Can the atom dK⁻ bind an electron?

With rounded mass ratios and Coulomb forces alone, (d, K⁻, e⁻) has masses 3670, 966 and 1 and charges 1, −1 and −1. In the 3D continuum (ħ = 1),
H = p₁²/7340 + p₂²/1932 + p₃²/2 − 1/r₁₂ − 1/r₁₃ + 1/r₂₃.
E is the bottom of the spectrum at zero total momentum.

Bounds within the proof are rounded outwards (lower ones down, upper ones up), with their coefficients rounded in the safe direction. Percentages come from the printed numbers.

1. Splitting off the atom. The atom's reduced mass is at least 764, so its ground state φ lies at least 286.5 below its other states. Particle 3, at R from the atom's centre of mass, has a reduced mass M < 1 and feels W = 1/r₂₃ − 1/r₁₃. Write ψ = φ·f(R) + χ, with χ orthogonal to φ at each R. The energy above the atom is then χ's part, f's part and their cross term. Without the repulsion, particle 3's kinetic energy and attraction are at least the hydrogenic −M/2. So χ's part is at least 286‖χ‖².

2. The static potential. In φ, particles 1 and 2 form clouds e^(−7340r) and e^(−1932r) about the centre of mass, so W averages to (3670 + 1/R)e^(−7340R) − (966 + 1/R)e^(−1932R). With x = 966R the negative term is x(1 + x)e^(−2x)/(966R²) < 0.3/(966R²), so the average is above −0.00032/R².

3. The coupling. With t = r/R, R²/|R − r|² averages over directions to Σ t^(2ℓ)/(2ℓ + 1) for t < 1, and to Σ t^(−2ℓ−2)/(2ℓ + 1) for t > 1. The ℓ = 0 term is at most 1, and the rest integrate over ln r to Σ 1/(2ℓ(ℓ + 1)) = 1/2. A cloud e^(−2x) has the weight 4x³e^(−2x) ≤ 13.5e^(−3) < 0.68 per unit of ln r. So each term of W has a mean square below (1 + 0.68/2)/R², and, as their signs differ, ⟨W²⟩ < 2.68/R². Using up χ's margin, 2|⟨χ|W|φf⟩| ≤ 286‖χ‖² + 0.00938∫f²/R², since 2.68/286 ≤ 0.00938.

4. Hardy's inequality. The kinetic energy of f is at least ∫f²/(8R²), and 0.00032 + 0.00938 < 1/8. So no state lies below the atom, while spreading f out approaches it.

Result: E is exactly the atom's energy, −3670·966/(2·4636) ≈ −382.4, so nothing binds. The proof uses 7.8% of Hardy's term. It would still work for a third particle of mass 12, as 0.00032 + 2.68/(286.5 − 12/2) ≤ 1/(8·12).

Second case. With rounded mass ratios and Coulomb forces alone, (d, K⁻, e⁺) has masses 3670, 966 and 1 and charges 1, −1 and 1. In the 3D continuum (ħ = 1),
H = p₁²/7340 + p₂²/1932 + p₃²/2 − 1/r₁₂ + 1/r₁₃ − 1/r₂₃.

1. Splitting off the atom. The atom's reduced mass is at least 764, so its ground state φ lies at least 286.5 below its other states. Particle 3, at R from the atom's centre of mass, has a reduced mass M < 1 and feels W = 1/r₁₃ − 1/r₂₃. So χ's part is at least 286‖χ‖².

2. The static potential. In φ, particles 1 and 2 form clouds e^(−7340r) and e^(−1932r) about the centre of mass, so W averages to (966 + 1/R)e^(−1932R) − (3670 + 1/R)e^(−7340R). That's positive, as the attracting cloud is the wider.

3. The coupling. As in the last case.

4. Hardy's inequality. The kinetic energy of f is at least ∫f²/(8R²), and 0.00938 < 1/8.

Result: E is exactly the atom's energy, −3670·966/(2·4636) ≈ −382.4, so nothing binds. The proof uses 7.5% of Hardy's term. It would still work for a third particle of mass 13, as 2.68/(286.5 − 13/2) ≤ 1/(8·13).